A metal ion with 10 nuclei, in a field

An electron spin 1/2 has H = 300 Sᶻ + Σ A S·I (model values, MHz) with 2 × ¹⁹F (I = 1/2, A = 6), 6 × ¹⁴N (I = 1, A = 4), 1 × ¹⁴N (I = 1, A = −3) and 1 × ⁵⁹Co (I = 7/2, A = −40). Bound the lowest energy E at M = Sᶻ + Σ Iᶻ = −5, 0 and 8.

Bounds are rounded outwards (lower ones down, upper ones up), and the pieces' minima and the coefficients in Hψ/ψ are rounded down. Gains and percentages come from the printed bounds.

A star of bonds has no sign problem, so by Perron–Frobenius each group's total spin K is maximal in the lowest state, K = (1, 6, 1, 7/2). Give each a piece A S·K + βSᶻ − μm, with m = Sᶻ + Kᶻ. These sum to H − μM if Σβ = 300 + 3μ, and then E ≥ μM + the sum of their minima. Their lower Breit–Rabi levels are −A/4 − μm − ½√(A²(K+½)² + 2Aβm + β²), or AK/2 ± β/2 − μm in the stretched states m = ±(K+½). With μ = 0, β = (121, 179, 0, 0) gives E ≥ −63.645 − 101.739 − 1.500 − 70.000 = −236.884 at every M.

Barta's bound is E ≥ min Hψ/ψ for any ψ > 0, with the off-diagonal elements made negative. View a group as 2K qubits with n up, and take ψ = Π zⁿ. To the diagonal energy, flip-flops add −Σ|A|z(2K − n)/2 with the electron up, and −Σ|A|n/(2z) with it down.

M = −5. The basis state Sᶻ = −1/2, Kᶻ = (1, −1, −1, −7/2) gives E ≤ −(300 + 6×1 − 4×1 + 3×1 + 40×7/2)/2 = −222.5. With μ = −2.06 the minima are:
  A = 6, β = 76.8, at m = 1/2: −1.5 + 1.03 − ½√(9² + 460.8 + 76.8²) ≥ −40.595
  A = 4, β = 235.9, at m = −5/2: −1 − 5.15 − ½√(26² − 4718 + 235.9²) ≥ −119.736
  A = −3, β = −3.78, at m = −3/2 (stretched): −1.5 + 1.89 − 3.09 ≥ −2.700
  A = −40, β = −15.1, at m = −4 (stretched): −70 + 7.55 − 8.24 ≥ −70.690
So E ≥ −40.595 − 119.736 − 2.700 − 70.690 + 10.3 = −223.421. With z = (13.56, 8.75, 0.4023, 0.8998), Hψ/ψ is at least:
  electron up, Σn = 6: −212.039 + 43.68n₁ + 19.5n₂ − 0.897n₃ − 2.004n₄, least at (0, 0, 0, 6): −224.063
  electron down, Σn = 7: −206.5 − 3.222n₁ − 2.229n₂ − 2.229n₃ − 2.228n₄, least at (2, 5, 0, 0): −224.089
So E ≥ −224.089 by Barta. Diagonalizing 99 states certifies [−223.09468, −223.09467], with ⟨Kᶻ⟩ ≈ (0.97, −0.98, −1.00, −3.49).

M = 0. The basis state Sᶻ = −1/2, Kᶻ = (1, 4, −1, −7/2) gives E ≤ −(300 + 6×1 + 4×4 + 3×1 + 40×7/2)/2 = −232.5. With μ = −1.89 the minima are:
  A = 6, β = 86.72, at m = 1/2: −1.5 + 0.945 − ½√(9² + 520.32 + 86.72²) ≥ −45.616
  A = 4, β = 225.15, at m = 5/2: −1 + 4.725 − ½√(26² + 4503 + 225.15²) ≥ −114.461
  A = −3, β = −3.56, at m = −3/2 (stretched): −1.5 + 1.78 − 2.835 ≥ −2.555
  A = −40, β = −13.98, at m = −3: 10 − 5.67 − ½√(160² − 3355.2 + 13.98²) ≥ −70.571
So E ≥ −45.616 − 114.461 − 2.555 − 70.571 = −233.203. With z = (11.6, 11.6, 1, 1), Hψ/ψ is at least:
  electron up, Σn = 11: −284.5 + 37.8n₁ + 25.2n₂, least at (0, 2, 2, 7): −234.1
  electron down, Σn = 12: −206.5 − 3.259n₁ − 2.173n₂, least at (2, 10, 0, 0): −234.748
So E ≥ −234.748 by Barta. Diagonalizing 144 states certifies [−232.92499, −232.92498], with ⟨Kᶻ⟩ ≈ (0.99, 4.00, −1.00, −3.49).

M = 8. The basis state Sᶻ = −1/2, Kᶻ = (1, 6, 1, 1/2) gives E ≤ −(300 + 6×1 + 4×6 − 3×1 − 40×1/2)/2 = −153.5. With μ = 18.8 the minima are:
  A = 6, β = 14, at m = 1/2: −1.5 − 9.4 − ½√(9² + 84 + 14²) ≥ −20.400
  A = 4, β = 5, at m = 11/2: −1 − 103.4 − ½√(26² + 220 + 5²) ≥ −119.574
  A = −3, β = 22, at m = 1/2: 0.75 − 9.4 − ½√(4.5² − 66 + 22²) ≥ −19.118
  A = −40, β = 315.4, at m = 0: 10 − ½√(160² + 315.4²) ≥ −166.832
So E ≥ −20.400 − 119.574 − 19.118 − 166.832 + 150.4 = −175.524. With z = (21.2, 32.3, 45.4, 4.33), Hψ/ψ is at least:
  electron up, Σn = 19: −1438.3 + 66.6n₁ + 66.6n₂ + 66.6n₃ + 66.6n₄, least at (2, 12, 2, 3): −172.9
  electron down, Σn = 20: −206.5 − 3.142n₁ − 2.062n₂ + 1.466n₃ + 15.381n₄, least at (2, 12, 2, 4): −173.072
So E ≥ −173.072 by Barta. Diagonalizing 45 states certifies [−172.4050, −172.4049], with ⟨Kᶻ⟩ ≈ (1.00, 5.99, 1.00, 0.46).

Each bound's distance from the upper end of E's enclosure, relative to that end's gain below the basis state. The last two bounds optimize a log ψ that is quadratic in the n's:
M | gain | pieces | Barta | quadratic, lower | quadratic, upper
−5 | 0.59467 | 55% | 167% | −223.115 (3.4%) | −223.09403 (0.11%)
0 | 0.42498 | 65% | 429% | −232.948 (5.4%) | −232.92413 (0.20%)
8 | 18.9049 | 16% | 3.5% | −172.52 (0.61%) | −172.4048 (<0.01%)